Pairing of 9 active electrons in shells of a circular disc: quasi-spin bounds

Above 14 frozen levels, the model keeps six levels at ε = 0, 1.2, 1.6, 2.6, 2.9, 4.6 (in model units), with room for 2, 2, 1, 2, 2, 2 time-reversed pairs. Of the 9 electrons, one in level 5 stays unpaired (seniority 1), and its fixed energy 2.9 is left out. With p_j pairs in level j, and S₊ = Σ S_j₊ creating a pair in any state,
H = 2.4 p₂ + 3.2 p₃ + 5.2 p₄ + 5.8 p₅ + 9.2 p₆ − G S₊S₋, G = 0.5.
Bound the lowest energy E in this sector.

Bounds are rounded outwards (lower ones down, upper ones up), and the terms that go into them to the safe side. Gaps come from the printed numbers, unless stated otherwise.

Blocking leaves Ω = 2, 2, 1, 2, 1, 2 places for 4 pairs. The levels are quasi-spins 1, 1, 1/2, 1, 1/2, 1, with S_j₊S_j₋ = p_j(Ω_j − p_j + 1). The Fermi sea p = (2, 2, 0, 0, 0, 0) gives E ≤ 4.8 − 0.5·(2·1 + 2·1) = 2.8. The total quasi-spin is ≤ 5, so its Casimir gives S₊S₋ ≤ 4·7 = 28 and E ≥ 4.8 − 0.5·28 = −9.2. The state φ that attains 28 fills each level to 2/5, and has energy (2/5)·42.6 − 14 ≤ 3.04.

Cauchy–Schwarz. With weights w = 0.23, 0.23, 0.15, 0.19, 0.09, 0.11 of sum 1, S₊S₋ ≤ Σ S_j₊S_j₋/w_j, so H ≥ Σ f_j(p_j) with convex f_j:
f₁ = −(0.5/0.23) p(3 − p), increments −4.35, 0
f₂ = 2.4 p − (0.5/0.23) p(3 − p), increments −1.95, 2.40
f₃ = 3.2 p − (0.5/0.15) p(2 − p), increments −0.13
f₄ = 5.2 p − (0.5/0.19) p(3 − p), increments −0.06, 5.20
f₅ = 5.8 p − (0.5/0.09) p(2 − p), increments 0.24
f₆ = 9.2 p − (0.5/0.11) p(3 − p), increments 0.11, 9.20
The 4 smallest increments end at −0.06 (next: 0) and give p = (1, 1, 1, 1, 0, 0), so E ≥ −4.348 − 1.948 − 0.134 − 0.064 + 0 + 0 ≥ −6.50.

Pair vibrations (RPA). Close the lowest level, with two pairs and energy 0. Let b = S_j₋/√Ω_j above and S_j₊/√Ω_j below. Then b†b is at most the number of excitations and [b, b†] ≤ 1, so Bogoliubov's sum of squares for true bosons, if stable, still bounds H from below. Give the bosons the coupling 0.18, and bound the other 0.32 of G by the Casimir. The modes solve
2/z + 2/(2.4 − z) + 1/(3.2 − z) + 2/(5.2 − z) + 1/(5.8 − z) + 2/(9.2 − z) = 1/0.18.
At z = 1.639 the left side is at most 1.22026 + 2.62813 + 0.64062 + 0.56164 + 0.24033 + 0.26452 < 1/0.18, so this chemical potential is stable, and the root below that is ≤ 0.631. Its shift from the closed level gives the zero-point energy, and the two extra pairs count at the chemical potential, so E ≥ 0 + 2·1.639 − (0.631 − 0) − 0.32·28 ≥ −6.32.

Two-level pieces. Write H as a sum of five pieces, each with one step of the spectrum and a share of G, so that E is at least the sum of their minima. With q pairs above level k, a piece is tridiagonal in q, for two quasi-spins that Perron–Frobenius makes maximal.
k | piece | quasi-spins | q | lowest ≥
1 | 2.4 q − 0.14 S₊S₋ | 1, 4 | 2 to 4 | 2.210
2 | 0.8 q − 0.08 S₊S₋ | 2, 3 | 0 to 4 | −0.858
3 | 2 q − 0.195 S₊S₋ | 5/2, 5/2 | 0 to 4 | −2.804
4 | 0.6 q − 0.03 S₊S₋ | 7/2, 3/2 | 0 to 3 | −0.556
5 | 3.4 q − 0.055 S₊S₋ | 4, 1 | 0 to 2 | −1.136
Piece 1 has diagonal (2.56, 4.4, 6.8) and off-diagonal −0.14·(6, √40). Shifted by −2.210, its pivots are 0.350, 0.174, 0.084 > 0.
Piece 4 has diagonal (−0.48, 0.06, 0.72, 1.5) and off-diagonal −0.03·(√48, √60, 6). Shifted by 0.556, its pivots are 0.0760, 0.0476, 0.141, 1.8 > 0.
Piece 5 has diagonal (−1.1, 2.3, 5.92) and off-diagonal −0.055·(√40, 6). Shifted by 1.136, its pivots are 0.0360, 0.0749, 5.6 > 0.
Summing all five, E ≥ −3.15.

Barta. No off-diagonal element of H is positive, so E is at least the least local energy Hψ/ψ of any ψ > 0. With the amplitude Π x_j^p_j on each placement of the 4 pairs, Hψ/ψ = Σ 2ε_j p_j − G[4 + (Σ p_j/x_j)(Σ (Ω_j − p_j) x_j)]. For x = 1, 0.65, 0.51, 0.36, 0.34, 0.24, the five lowest of the 61 fillings p and the highest are
(2, 1, 1, 0, 0, 0): 5.6 − 0.5·(4 + 5.5·2.19) ≥ −2.43
(2, 2, 0, 0, 0, 0): 4.8 − 0.5·(4 + 5.077·2.05) ≥ −2.41
(0, 0, 1, 2, 1, 0): 19.4 − 0.5·(4 + 10.458·3.78) ≥ −2.37
(0, 0, 0, 2, 1, 1): 25.4 − 0.5·(4 + 12.664·4.05) ≥ −2.25
(0, 0, 0, 2, 0, 2): 28.8 − 0.5·(4 + 13.889·4.15) ≥ −2.02
(2, 0, 0, 0, 0, 2): 18.4 − 0.5·(4 + 10.334·2.87) ≥ 1.57
So E ≥ −2.43.

The projected BCS state (S₁₊ + 0.61 S₂₊ + 0.5 S₃₊ + 0.32 S₄₊ + 0.28 S₅₊ + 0.17 S₆₊)⁴|blocked⟩/4! has a squared norm of about 1.12, the t⁴ coefficient of (1 + t)² (1 + 0.3721 t)² (1 + 0.25 t) (1 + 0.1024 t)² (1 + 0.0784 t) (1 + 0.0289 t)². It has ⟨p⟩ ≈ 1.61, 1.15, 0.456, 0.463, 0.183, 0.146 and, from unrounded values, Σ 2ε_j⟨p_j⟩ ≤ 9.0177 and ⟨S₊S₋⟩ ≥ 20.922, so E ≤ 9.0177 − 0.5·20.922 ≤ −1.443. Barta's least and greatest local energies Hψ/ψ for a converged ψ > 0 (61 components, 20 ms) give −1.461 ≤ E ≤ −1.460, with ⟨p⟩ ≈ 1.61, 1.15, 0.452, 0.449, 0.185, 0.150. That upper bound is a gain of 4.26 on the sea, of which this projected state misses 0.40%.

The column G = 0.5 gives the gap from each lower bound above to −1.460, as a share of that gain. The other two use their own gains, and retuned, unrounded bounds.
method | G = 0.125 | G = 0.5 | G = 2 | time
Casimir | 1691% | 182% | 30% | <1 ms
Cauchy–Schwarz | 478% | 118% | 66% | 50 ms
bosons | 227% | 114% | 22% | 0.1 s
two-level pieces | 253% | 40% | 2.1% | 70 ms
Barta | 129% | 23% | 1.2% | 20 ms